An organic radical with 18 nuclei, in a field

An electron spin 1/2 has H = 1000 Sᶻ + Σ A S·I (model values, MHz) with 6 × ¹³C (I = 1/2, A = 60), 3 × ¹H (I = 1/2, A = 3), 1 × ¹³C (I = 1/2, A = −5), 4 × ¹H (I = 1/2, A = −10) and 4 × ²H (I = 1, A = −24). Bound the lowest energy E at M = Sᶻ + Σ Iᶻ = −13/2, 1/2 and 7/2.

Bounds are rounded outwards (lower ones down, upper ones up), and the pieces' minima and the coefficients in Hψ/ψ are rounded down. Gains and percentages come from the printed bounds.

A star of bonds has no sign problem, so by Perron–Frobenius each group's total spin K is maximal in the lowest state, K = (3, 3/2, 1/2, 2, 4). Give each a piece A S·K + βSᶻ − μm, with m = Sᶻ + Kᶻ. These sum to H − μM if Σβ = 1000 + 4μ, and then E ≥ μM + the sum of their minima. Their lower Breit–Rabi levels are −A/4 − μm − ½√(A²(K+½)² + 2Aβm + β²), or AK/2 ± β/2 − μm in the stretched states m = ±(K+½). With μ = 0, β = (963, 37, 0, 0, 0) gives E ≥ −576.331 − 20.919 − 1.250 − 10.000 − 48.000 = −656.5 at every M.

Barta's bound is E ≥ min Hψ/ψ for any ψ > 0, with the off-diagonal elements made negative. View a group as 2K qubits with n up, and take ψ = Π zⁿ. To the diagonal energy, flip-flops add −Σ|A|z(2K − n)/2 with the electron up, and −Σ|A|n/(2z) with it down.

M = −13/2. The basis state Sᶻ = −1/2, Kᶻ = (2, −3/2, −1/2, −2, −4) gives E ≤ −(1000 + 60×2 − 3×3/2 + 5×1/2 + 10×2 + 24×4)/2 = −617. With μ = −28 the minima are:
  A = 60, β = 1081, at m = 1/2: −15 + 14 − ½√(210² + 64860 + 1081²) ≥ −566.138
  A = 3, β = −23, at m = −2 (stretched): 2.25 + 11.5 − 56 ≥ −42.250
  A = −5, β = −30, at m = −1 (stretched): −1.25 + 15 − 28 ≥ −14.250
  A = −10, β = −45, at m = −3/2: 2.5 − 42 − ½√(25² − 1350 + 45²) ≥ −57.528
  A = −24, β = −95, at m = −9/2 (stretched): −48 + 47.5 − 126 ≥ −126.500
So E ≥ −566.138 − 42.250 − 14.250 − 57.528 − 126.500 + 182 = −624.666. With z = (5.82, 0.0446, 0.0664, 0.125, 0.254), Hψ/ψ is at least:
  electron up, Σn = 4: −607.851 + 204.6n₁ + 1.566n₂ − 2.334n₃ − 4.375n₄ − 8.952n₅, least at (0, 0, 0, 0, 4): −643.659
  electron down, Σn = 5: −467 − 35.155n₁ − 35.133n₂ − 35.151n₃ − 35n₄ − 35.245n₅, least at (0, 0, 0, 0, 5): −643.225
So E ≥ −643.659 by Barta. Diagonalizing 139 states certifies [−624.6305, −624.6304], with ⟨Kᶻ⟩ ≈ (1.99, −1.50, −0.50, −2.00, −4.00).

M = 1/2. The basis state Sᶻ = −1/2, Kᶻ = (3, 3/2, 1/2, 0, −4) gives E ≤ −(1000 + 60×3 + 3×3/2 − 5×1/2 + 24×4)/2 = −639. With μ = 4.6 the minima are:
  A = 60, β = 759, at m = 5/2: −15 − 11.5 − ½√(210² + 227700 + 759²) ≥ −486.903
  A = 3, β = 29, at m = 1: −0.75 − 4.6 − ½√(6² + 174 + 29²) ≥ −21.560
  A = −5, β = 31, at m = 0: 1.25 − ½√(5² + 31²) ≥ −14.451
  A = −10, β = 135, at m = −3/2: 2.5 + 6.9 − ½√(25² + 4050 + 135²) ≥ −66.264
  A = −24, β = 64.4, at m = −9/2 (stretched): −48 − 32.2 + 20.7 ≥ −59.500
So E ≥ −486.903 − 21.560 − 14.451 − 66.264 − 59.500 + 2.3 = −646.378. With z = (5.3, 9.1, 7.1, 4, 1.5), Hψ/ψ is at least:
  electron up, Σn = 11: −769.7 + 189n₁ + 15.15n₂ + 15.25n₃ + 15n₄ + 6n₅, least at (0, 0, 0, 3, 8): −676.7
  electron down, Σn = 12: −467 − 35.661n₁ − 1.665n₂ + 2.147n₃ + 3.75n₄ + 4n₅, least at (6, 3, 1, 2, 0): −676.314
So E ≥ −676.7 by Barta. Diagonalizing 497 states certifies [−643.5827, −643.5826], with ⟨Kᶻ⟩ ≈ (2.99, 1.50, 0.50, −0.003, −3.99).

M = 7/2. The basis state Sᶻ = −1/2, Kᶻ = (3, 3/2, 1/2, 2, −3) gives E ≤ −(1000 + 60×3 + 3×3/2 − 5×1/2 − 10×2 + 24×3)/2 = −617. With μ = 9 the minima are:
  A = 60, β = 605, at m = 5/2: −15 − 22.5 − ½√(210² + 181500 + 605²) ≥ −422.086
  A = 3, β = 23, at m = 1: −0.75 − 9 − ½√(6² + 138 + 23²) ≥ −23.008
  A = −5, β = 26, at m = 0: 1.25 − ½√(5² + 26²) ≥ −11.989
  A = −10, β = 118, at m = 3/2: 2.5 − 13.5 − ½√(25² − 3540 + 118²) ≥ −63.462
  A = −24, β = 264, at m = −7/2: 6 + 31.5 − ½√(108² + 44352 + 264²) ≥ −139.780
So E ≥ −422.086 − 23.008 − 11.989 − 63.462 − 139.780 + 31.5 = −628.825. With z = (5.07, 31.8, 20.7, 10.8, 5.09), Hψ/ψ is at least:
  electron up, Σn = 14: −1345.09 + 182.1n₁ + 49.2n₂ + 49.25n₃ + 49n₄ + 49.08n₅, least at (0, 2, 0, 4, 8): −658.05
  electron down, Σn = 15: −467 − 35.918n₁ − 1.548n₂ + 2.379n₃ + 4.537n₄ + 9.642n₅, least at (6, 3, 1, 4, 1): −656.983
So E ≥ −658.05 by Barta. Diagonalizing 354 states certifies [−622.6997, −622.6996], with ⟨Kᶻ⟩ ≈ (2.99, 1.50, 0.50, 2.00, −2.99).

Each bound's distance from the upper end of E's enclosure, relative to that end's gain below the basis state. The last two bounds optimize a log ψ that is quadratic in the n's:
M | gain | pieces | Barta | quadratic, lower | quadratic, upper
−13/2 | 7.6304 | 0.47% | 249% | −624.6305 (<0.01%) | −624.6304 (<0.01%)
1/2 | 4.5826 | 61% | 723% | −644.57 (22%) | −643.5817 (0.020%)
7/2 | 5.6996 | 107% | 620% | −625.23 (44%) | −622.6977 (0.033%)